Spin conditions in density-matrix bounds: GaB, (6e, 8o)

The bond length is set to 2.03 Å. H is the Coulomb Hamiltonian of 6 electrons in the 8 natural orbitals of a CASSCF/cc-pVDZ solution, averaged equally over ³A₂ and ¹A₂, with 15 inner orbitals (8 a₁, 1 a₂, 3 b₁, 3 b₂) kept full. This finite model is defined by its integrals in double precision, and its lower bounds say nothing about the continuum.

Orbitals (C2v labels; main atomic weights):
1 (a₁): σ; Ga 4s 48%, B 2s 37%
2 (a₁): mixed σ; B 2s 38%, Ga 4s 31%, Ga 4p 20%
3 (b₁), 4 (b₂): π; B 2p 59%, Ga 4p 40%
5 (a₁): σ; B 2p 52%, Ga 4p 32%
6 (b₁), 7 (b₂): π*; Ga 4p 58%, B 2p 41%
8 (a₁): σ*; Ga 4p 40%, B 2p 28%, B 2s 16%

The determinant Φ with occupations |22110000⟩ and unpaired spins up lies at −1947.7275 hartree. E is H's lowest triplet eigenvalue, in millihartree (mEh) from there, and −E will be called the correlation energy. How much does each way of imposing the spin tighten the lower bound, and can the bounds order the triplet and the singlet of this H?

Energy bounds are rounded outwards (lower ones down, upper ones up). The gaps and percentages that follow come from the printed numbers.

⟨H⟩ is linear in the one- and two-electron density matrices (the moments), so its minimum under conditions that every state obeys is a lower bound, here certified in interval arithmetic. The minimizing moments are called the optimum. With annihilators a, occupations n = a†a and their total N, ⟨B†B⟩ ≥ 0 for any linear combination B of monomials aa (D), a†a† (Q) or a†a (G). For aaa (T1) or a†aa (T2), the three-electron terms cancel in ⟨B†B + BB†⟩ ≥ 0. T2′ is ⟨B†B + CC†⟩ ≥ 0, where C is of type a†aa and B adds single annihilators to it.

Full CI (384 ³A₂ functions) gives a state Ψ with the leading weights |22110000⟩ 0.850, |20112000⟩ 0.047, |21011100⟩ 0.019, |21101010⟩ 0.019, |22000110⟩ 0.0084, |11210100⟩ 0.0066 and occupations 1.960, 1.808, 0.971, 0.971, 0.159, 0.056, 0.056, 0.020. Another triplet lies only about 29 mEh higher, so an optimum may resemble a mixture of states more than Ψ. Ψ proves E ≤ −96.008 and is numerically exact, so a lower bound's gap to that is its own slack. The lowest singlet (¹A₁, led by |22020000⟩ 0.419, |22200000⟩ 0.419) is at most −71.467, the lowest quintet (⁵A₂, led by |21111000⟩ 0.916, |12011100⟩ 0.014) is at most −49.1 and the lowest septet (⁷B₁, led by |11111010⟩ 0.983, |11010111⟩ 0.0099) is at most 221.0.

With only ⟨X(N − 6)⟩ = 0, for X = 1 or a†a, every spin is admitted. ⟨X(S_z − 1)⟩ = 0 admits every S ≥ 1. ⟨S²⟩ = 2 on spin-averaged moments admits mixtures, such as 2/3 singlet and 1/3 quintet (2/3×0 + 1/3×6 = 2). Those trial states give 2/3×(−71.467) + 1/3×(−49.1) ≈ −64.0, which is above E, so this mixture does no harm. One can also fix ⟨S²⟩ together with any S_z of the triplet. In the top component, S_z = 1, which is Ψ's and has 4 ↑ and 2 ↓ electrons, ⟨S₋S₊⟩ = 2 − 1×2 = 0, so ⟨XS₊⟩ = 0 as well.

Lower bounds on E, with gaps over the correlation energy (– was not run):
imposed | moments | DQG | DQG+T1 | DQG+T1+T2′ | seconds | ⟨S²⟩ at DQG
no spin | 352 | −137.2 (43%) | −127.0 (32%) | −102.30 (6.6%) | 0.1/0.2/1.4 | 2.02
S², averaged | 352 | −137.2 (43%) | −126.7 (32%) | −101.02 (5.2%) | 0.09/0.2/1.5 | 2.00
S_z = 1 alone | 876 | −118.2 (23%) | −110.34 (15%) | – | 0.8/1.3 | 2.27
S², S_z = 0 | 876 | −136.0 (42%) | −124.4 (30%) | – | 0.6/1.0 | 2.00
S², S_z = 1, S₊ | 876 | −116.8 (22%) | −109.64 (14%) | −97.386 (1.4%) | 0.7/1.2/8.1 | 2.00

The top component closes 50% of the averaged DQG gap.

With S_z = 1 alone, the DQG optimum breaks ⟨XS₊⟩ = 0 for X = a†₃↓a₃↑.
term of XS₊ | Ψ | that optimum
a†₁↑a†₃↓a₃↑a₁↓ | 0.000 | 0.004
a†₂↑a†₃↓a₃↑a₂↓ | −0.002 | 0.002
n₃↓ − n₃↑n₃↓ | 0.002 | 0.031
a†₃↓a†₄↑a₄↓a₃↑ | 0.002 | 0.025
a†₃↓a†₅↑a₅↓a₃↑ | 0.000 | 0.022
a†₃↓a†₆↑a₆↓a₃↑ | 0.000 | −0.001
a†₃↓a†₇↑a₇↓a₃↑ | −0.001 | 0.002
a†₃↓a†₈↑a₈↓a₃↑ | −0.001 | −0.001
sum | 0.000 | 0.084

Even in the top component, the DQG optimum violates T1, for example on orbitals 1 [σ], 4 [π] and 7 [π*]. For B = a₇↑a₄↑a₁↓ (braces are anticommutators), {B†, B} = n₁↓n₄↑n₇↑ + (1−n₁↓)(1−n₄↑)(1−n₇↑) = 1 − n₁↓ − n₄↑ − n₇↑ + n₁↓n₄↑ + n₁↓n₇↑ + n₄↑n₇↑ has the mean 0.008 in Ψ, but −0.009 in that optimum. Alone, this inequality gains next to nothing.

There too, the DQG optimum violates T2, for example on orbitals 1 [σ], 2 [mixed σ] and 5 [σ]. For B = a†₁↓a₅↑a₂↑, {B†, B} = (1−n₁↓)n₂↑n₅↑ + n₁↓(1−n₂↑)(1−n₅↑) = n₁↓ − n₁↓n₂↑ − n₁↓n₅↑ + n₂↑n₅↑ has the mean 0.014 in Ψ, but −0.010 in that optimum. Alone, this inequality gains next to nothing.

With averaged moments, the DQG optimum violates T1, for example on orbitals 2 [mixed σ] and 5 [σ]. For B = a₅↓a₅↑a₂↑, {B†, B} = n₂↑n₅↑n₅↓ + (1−n₂↑)(1−n₅↑)(1−n₅↓) = 1 − n₂↑ − n₅↑ − n₅↓ + n₂↑n₅↑ + n₂↑n₅↓ + n₅↑n₅↓ has the mean 0.022 in the averaged Ψ, but −0.023 in that optimum.

The singlet is bounded with averaged moments and ⟨S²⟩ = 0. With the top component's bounds and the two trial energies, that encloses its height above the triplet.
conditions | singlet ≥ | at least | at most
DQG | −112.1 | −112.1 − (−96.008) = −16.092 | −71.467 − (−116.8) = 45.333
DQG+T1 | −101.0 | −101.0 − (−96.008) = −4.992 | −71.467 − (−109.64) = 38.173
DQG+T1+T2′ | −77.93 | −77.93 − (−96.008) = 18.078 | −71.467 − (−97.386) = 25.919
DQG+T1+T2′ proves that the triplet is the lower of the two in these orbitals, and the last rung pins the splitting to a width of 7.841, or 32% of the trial energies' difference.